3-state Potts model on the Shastry–Sutherland lattice, with J₁, J₂, J₃, J₄ and J₅

The infinite Shastry–Sutherland lattice has sites (1,−2), (−2,−1), (2,1), (−1,2), repeated with periods (6,0) and (0,6), with metric R² = x² + y². Each site has one of 3 colours s, and H = Σ J δ(sᵢ, sⱼ), counting each pair once, with couplings labelled by symmetry class.

class | R² | example | pairs per site
1 | 8 | (4,−1) to (2,1) | 1/2
2 | 10 | (2,1) to (−1,2) | 2
3 | 20 | (−2,−1) to (2,1) | 1
4 | 32 | (1,−2) to (5,2) | 1/2
5 | 34 | (1,−2) to (−4,1) | 2

Bound the ground-state energy per site, E₀, for (J₁, J₂, J₃, J₄, J₅) = (10, 8, 9, −8, 3), (10, 2, 4, −3, 1) and (3, −1, 1, −1, 1).

With spatial averages P = ⟨δ(sᵢ, sⱼ)⟩, the energy per site is E = (1/2)J₁P₁ + 2J₂P₂ + J₃P₃ + (1/2)J₄P₄ + 2J₅P₅. An inequality that holds in every state of a small cluster can be averaged over all the cluster's symmetry images. That makes it a linear constraint on these moments in any configuration, periodic or not. Below, a, b, c, … are the values on a cluster's sites, in order, and brackets give the classes of their pairs. Each step adds a constraint that the last optimum violates, and minimizes E again. The steps were picked from a wider search, with the final certificate known.

For (10, 8, 9, −8, 3), E = 5P₁ + 16P₂ + 9P₃ − 4P₄ + 6P₅. Term by term, E ≥ −4 at the moments (P₁, P₂, P₃, P₄, P₅) = (0, 0, 0, 1, 0).
On the square a (1,−2), b (−2,−1), c (2,1), d (−1,2) [ab, ac, bd, cd in class 2; ad, bc in 3], unit weights give ⟨Σ N²⟩ = 4 + 8P₂ + 4P₃ ≥ 4+1+1, or L₁ = −1 + 4P₂ + 2P₃ ≥ 0. Here N is the total weight of the sites of one colour, and 3 integers with a given sum have the least Σ N² when as equal as possible. It was −1 at the last optimum; now linear programming gives E ≥ 0 at (0, 1/4, 0, 1, 0).
On the 4-site cluster a (4,−1), b (2,1), c (−1,2), d (1,4) [ab, cd in 1; bc, bd in 2; ac, ad in 5], unit weights give ⟨Σ N²⟩ = 4 + 4P₁ + 4P₂ + 4P₅ ≥ 4+1+1, or L₂ = −1 + 2P₁ + 2P₂ + 2P₅ ≥ 0. It was −1/2; now E ≥ 5/4 at (1/4, 1/4, 0, 1, 0).
On a (1,−2), b (4,−1), c (−1,2), d (5,2), e (1,4) [ce in 1; ab, bd in 2; ac, de in 3; ad in 4; bc, be in 5; ae, cd in a further class 6, with R² = 36], weights −1, 1, 1, 2, 2 give ⟨Σ N²⟩ = 11 + 4P₁ + 2P₂ + 6P₃ − 4P₄ + 6P₅ ≥ 4+4+1, or L₃ = 1 + 2P₁ + P₂ + 3P₃ − 2P₄ + 3P₅ ≥ 0. It was −1/4; now E ≥ 3/2 at (0, 1/4, 0, 1, 1/4).
On a (2,−5), b (1,−2), c (4,−1), d (2,1), e (−1,2), f (5,2) [cd in 1; ab, bc, bd, cf, de, df in 2; ac, be in 3; bf in 4; ce in 5; ad, ef in 6; ae, af in a further class 7, with R² = 58], weights 1, 2, 1, 1, 1, −1 give ⟨Σ N²⟩ = 9 + 2P₁ + 10P₂ + 6P₃ − 4P₄ + 2P₅ ≥ 4+4+1, or L₄ = P₁ + 5P₂ + 3P₃ − 2P₄ + P₅ ≥ 0. It was −1/2; now E ≥ 9/4 at (1/4, 1/4, 0, 3/4, 0).
On (1,−2), (−1,2), (5,2) [ab in 3; ac in 4; bc in 6], weights 1, 1, −1 give ⟨Σ N²⟩ = 3 + 2P₃ − 2P₄ − 2P₆ ≥ 1, or 1 + P₃ − P₄ − P₆ ≥ 0. On a (−2,−1), b (4,−1), c (2,1), d (−1,2), e (1,4) [bc, de in 1; ad, cd, ce in 2; ac in 3; ae, bd, be in 5; ab in 6], unit weights give ⟨Σ N²⟩ = 5 + 4P₁ + 6P₂ + 2P₃ + 6P₅ + 2P₆ ≥ 4+4+1, or −2 + 2P₁ + 3P₂ + P₃ + 3P₅ + P₆ ≥ 0. Adding these two cancels P₆ and leaves L₅ = −1 + 2P₁ + 3P₂ + 2P₃ − P₄ + 3P₅ ≥ 0. It was −1/2; now E ≥ 17/6 at (0, 1/6, 1/6, 5/6, 1/3).
On (1,−2), (−1,2), (5,2) [ab in 3; ac in 4; bc in 6], weights 1, 1, −1 give ⟨Σ N²⟩ = 3 + 2P₃ − 2P₄ − 2P₆ ≥ 1, or 1 + P₃ − P₄ − P₆ ≥ 0. On a (1,−2), b (−2,−1), c (2,1), d (−1,2), e (1,4) [de in 1; ab, ac, bd, cd, ce in 2; ad, bc in 3; be in 5; ae in 6], unit weights give ⟨Σ N²⟩ = 5 + 2P₁ + 10P₂ + 4P₃ + 2P₅ + 2P₆ ≥ 4+4+1, or −2 + P₁ + 5P₂ + 2P₃ + P₅ + P₆ ≥ 0. Adding these two cancels P₆ and leaves L₆ = −1 + P₁ + 5P₂ + 3P₃ − P₄ + P₅ ≥ 0. It was −1/6; now E ≥ 3 at (1/2, 0, 1/2, 1, 0).
On a (1,−2), b (−2,−1), c (4,−1), d (2,1), e (−1,2), f (5,2), with [ab] for δ(a, b), add these lines, whose means follow the arrows:
  [cd] → P₁
  2([ab] + [ac] + [ad] + [be] + [de]) → 10P₂
  3[ae] + [bd] → 4P₃
  −[af] → −P₄
  2[ce] → 2P₅
  [bc] − [ef] → 0, in class 6
Over 3⁶ states the least sum is 2, so L₇ = −2 + P₁ + 10P₂ + 4P₃ − P₄ + 2P₅ ≥ 0. It was −1/2; now E ≥ 49/16 at (1/4, 3/32, 3/8, 1, 5/32).
On (1,−2), (−1,2), (5,2) [ab in 3; ac in 4; bc in 6], weights 1, 1, −1 give ⟨Σ N²⟩ = 3 + 2P₃ − 2P₄ − 2P₆ ≥ 1, or 1 + P₃ − P₄ − P₆ ≥ 0. On a (1,−2), b (4,−1), c (2,1), d (−1,2), e (1,4) [bc, de in 1; ab, ac, cd, ce in 2; ad in 3; bd, be in 5; ae in 6], unit weights give ⟨Σ N²⟩ = 5 + 4P₁ + 8P₂ + 2P₃ + 4P₅ + 2P₆ ≥ 4+4+1, or −2 + 2P₁ + 4P₂ + P₃ + 2P₅ + P₆ ≥ 0. Adding these two cancels P₆ and leaves L₈ = −1 + 2P₁ + 4P₂ + 2P₃ − P₄ + 2P₅ ≥ 0. It was −1/16; now E ≥ 28/9 at (1/3, 1/9, 1/3, 1, 1/9).
The certificate is E − 28/9 = (7/9)L₅ + (5/3)L₆ + (2/9)L₇ + (7/9)L₈ + (5/9)(1 − P₄), in which no term is negative. From above, a search of periodic cells suggests colour 1 at (4,−7), (−4,−5), (−7,−4), (1,−2), (10,−1), (2,1), (5,2), (−5,4), (−2,5), (8,7), (−1,8), (7,10); colour 2 at (−2,−7), (10,−7), (2,−5), (8,−5), (−2,−1), (4,−1), (−4,1), (8,1), (4,5), (10,5), (−4,7), (2,7); otherwise colour 3, with periods (18,0), (0,18) (36-site cell). Per cell 6 of 18, 8 of 72, 12 of 36, 18 of 18 and 8 of 72 pairs are alike, which matches the optimum, so E₀ = 28/9.
Relative to the ordering energy (a uniformly random configuration’s energy minus this one’s), 32/3 − 28/9 = 68/9, the gap went 94%, 41%, 25%, 21%, 11%, 3.7%, 1.5%, 0.64%, 0, and dropping one constraint reopens it to 1.5% (L₅), 1.5% (L₆), 1.5% (L₇) or 0.64% (L₈). For general couplings the multipliers are (3J₃ + 14J₅ − 3J₁ − 4J₂)/9 on L₅, (3J₃ − 2J₂ − 2J₅)/3 on L₆, (8J₂ + 8J₅ − 3J₁ − 6J₃)/18 on L₇, (6J₁ + 5J₂ − 6J₃ − 13J₅)/9 on L₈ and (2J₂ + 2J₅ − 3J₁ − 6J₃ − 9J₄)/18 on (1 − P₄). Varying J₅ alone, the proof holds for 5/2 ≤ J₅ ≤ 46/13. Below 5/2 the structure is beaten by colour 1 where y ≡ 1, 5 mod 9; colour 2 for 4, 8; otherwise colour 3 (12-site cell), with moments (0, 0, 1/2, 1, 1/2).

For (10, 2, 4, −3, 1), E = 5P₁ + 4P₂ + 4P₃ − (3/2)P₄ + 2P₅. With L₁ to L₈, E ≥ 1/2 at (0, 1/3, 0, 1, 1/3).
The certificate is E − 1/2 = (1/2)L₅ + (1/2)L₆ + (7/2)P₁ + (3/2)P₃ + (1/2)(1 − P₄). Take colour 1 at (4,−7), (−4,−5), (−7,−4), (1,−2), (10,−1), (2,1), (5,2), (−5,4), (−2,5), (8,7), (−1,8), (7,10); colour 2 at (−2,−7), (8,−5), (5,−4), (−5,−2), (4,−1), (−4,1), (−1,2), (7,4), (10,5), (2,7), (−7,8), (1,10); otherwise colour 3, with periods (18,0), (0,18) (36-site cell). Per cell 0 of 18, 24 of 72, 0 of 36, 18 of 18 and 24 of 72 pairs are alike, which matches the optimum, so E₀ = 1/2.
For general couplings the multipliers are (5J₅ − J₂)/6 on L₅, (J₂ − J₅)/2 on L₆, (3J₁ − J₂ − 7J₅)/6 on P₁, (6J₃ − 7J₂ − J₅)/6 on P₃ and (−2J₂ − 3J₄ − 2J₅)/6 on (1 − P₄). Varying J₃ alone, the proof holds for J₃ ≥ 5/2.

For (3, −1, 1, −1, 1), E = (3/2)P₁ − 2P₂ + P₃ − (1/2)P₄ + 2P₅. With L₁ to L₈, E ≥ −5/2 at (0, 1, 0, 1, 0).
On (2,1), (−1,2), (1,4) [bc in 1; ab, ac in 2], weights −1, 1, 1 give ⟨Σ N²⟩ = 3 + 2P₁ − 4P₂ ≥ 1, or L₉ = 1 + P₁ − 2P₂ ≥ 0. It was −1; now E ≥ −7/5 at (1/5, 3/5, 0, 1, 0).
On (1,−2), (2,1), (−1,2) [ab, bc in 2; ac in 3], weights 1, −1, 1 give ⟨Σ N²⟩ = 3 − 4P₂ + 2P₃ ≥ 1, or L₁₀ = 1 − 2P₂ + P₃ ≥ 0. It was −1/5; now E ≥ −15/11 at (1/11, 6/11, 1/11, 1, 0).
On a (1,−2), b (2,1), c (−1,2), d (5,2), e (1,4), add:
  2[ce] → 2P₁
  −([ab] + [bd]) − 2([bc] + [be]) → −6P₂
  2([ac] + [de]) → 4P₃
  −[ad] → −P₄
Over 3⁵ states the least sum is −3, so L₁₁ = 3 + 2P₁ − 6P₂ + 4P₃ − P₄ ≥ 0. It was −8/11; now E ≥ −5/4 at (0, 1/2, 1/4, 1, 0).
On a (1,−2), b (−2,−1), c (−4,1), d (2,1), e (1,4) [bc in 1; ab, ad, de in 2; bd in 3; ac, be, ce in 5; ae, cd in 6], weights 1, 1, 2, −1, 2 give ⟨Σ N²⟩ = 11 + 4P₁ − 4P₂ − 2P₃ + 16P₅ ≥ 4+4+1, or L₁₂ = 1 + 2P₁ − 2P₂ − P₃ + 8P₅ ≥ 0. It was −1/4; now E ≥ −31/26 at (0, 19/39, 3/13, 1, 1/39).
On (1,−2), (−1,2), (5,2) [ab in 3; ac in 4; bc in 6], weights 1, 1, −1 give ⟨Σ N²⟩ = 3 + 2P₃ − 2P₄ − 2P₆ ≥ 1, or 1 + P₃ − P₄ − P₆ ≥ 0. On a (1,−2), b (−2,−1), c (−4,1), d (1,4) [bc in 1; ab in 2; ac, bd, cd in 5; ad in 6], unit weights give ⟨Σ N²⟩ = 4 + 2P₁ + 2P₂ + 6P₅ + 2P₆ ≥ 4+1+1, or −1 + P₁ + P₂ + 3P₅ + P₆ ≥ 0. Adding these two cancels P₆ and leaves L₁₃ = P₁ + P₂ + P₃ − P₄ + 3P₅ ≥ 0. It was −8/39; now E ≥ −8/7 at (0, 1/2, 4/21, 16/21, 1/42).
On a (−1,−4), b (1,−2), c (4,−1), d (2,1), e (−1,2), f (5,2), g (1,4), k (7,4), add:
  3[eg] + [cd] → 4P₁
  −([bc] + [bd] + [cf] + [df]) − 2([de] + [dg]) → −8P₂
  [be] + [fg] → 2P₃
  −[bf] → −P₄
  2([ce] + [cg]) + [ac] + [ad] + [ck] + [dk] → 8P₅
  [ae] + [gk] − ([bg] + [ef]) → 0, in class 6
Over 3⁸ states the least sum is −4, so L₁₄ = 4 + 4P₁ − 8P₂ + 2P₃ − P₄ + 8P₅ ≥ 0. It was −4/21; now E ≥ −10/9 at (0, 1/2, 2/9, 8/9, 1/18).
On a (2,−5), b (5,−4), c (1,−2), d (7,−2), e (−2,−1), f (4,−1), g (2,1), k (8,1), l (−1,2), m (5,2), o (1,4), p (4,5), add:
  8([bd] + [lo]) + 6[fg] → 22P₁
  2([ab] + [dk] + [el] + [op]) − 3([cf] + [cg] + [fm] + [gm]) → −4P₂
  5([af] + [eg] + [fk] + [gp]) + [bc] + [cl] + [dm] + [mo] → 24P₃
  −2[cm] − 6([ae] + [kp]) → −14P₄
  8([bg] + [dg] + [fl] + [fo]) + 5([ad] + [bk] + [eo] + [lp]) → 52P₅
  [ag] + [ef] + [fp] + [gk] − ([bm] + [cd] + [co] + [lm]) → 0, in class 6
  [al] + [be] + [dp] + [ko] − ([am] + [ck] + [cp] + [em]) → 0, in class 7
  [bl] + [do] − ([ak] + [ep]) → 0, in a further class 9, with R² = 72
Over 3¹² states the least sum is −6, so L₁₅ = 3 + 11P₁ − 2P₂ + 12P₃ − 7P₄ + 26P₅ ≥ 0. It was −1/9; now E ≥ −21/19 at (0, 1/2, 4/19, 16/19, 1/19).
The certificate is E + 21/19 = (9/19)L₉ + (1/19)L₁₁ + (3/38)L₁₄ + (1/19)L₁₅ + (1/38)P₁. Take colour 1 at (1,−8), (2,−5), (−5,−2), (1,−2), (−2,−1), (2,1), (−1,2), (5,2), (−2,5), (−1,8); colour 2 at (−2,−7), (−1,−4), (7,−2), (−10,1), (−4,1), (8,1), (11,2), (−5,4), (7,4), (4,5), (−4,7); otherwise colour 3, with periods (12,12), (12,−12) (32-site cell). Per cell 0 of 16, 32 of 64, 6 of 32, 12 of 16 and 4 of 64 pairs are alike, and the moments are (0, 1/2, 3/16, 3/4, 1/16), so −21/19 ≤ E₀ ≤ −17/16. The gap, (3/38)·(1/8) + (1/19)·(5/8) = 13/304, comes from L₁₄ = 1/8 and L₁₅ = 5/8. The search did not close it.
Relative to the ordering energy, 2/3 + 17/16 = 83/48, the gap went 83%, 20%, 17%, 11%, 7.5%, 4.6%, 2.8%, 2.5%, and dropping one constraint widens it to 3.0% (L₉), 4.3% (L₁₁), 3.6% (L₁₄) or 2.8% (L₁₅). The simpler choice of colour 1 where y ≡ 1, 2 mod 9; colour 2 for 4, 5; otherwise colour 3 (12-site cell) has moments (0, 1/2, 0, 0, 0), so the certificate's nonzero term is L₁₅ = 2, and it lies (1/19)·2 = 2/19 above the lower bound.

The searches whose results were kept took 2 s.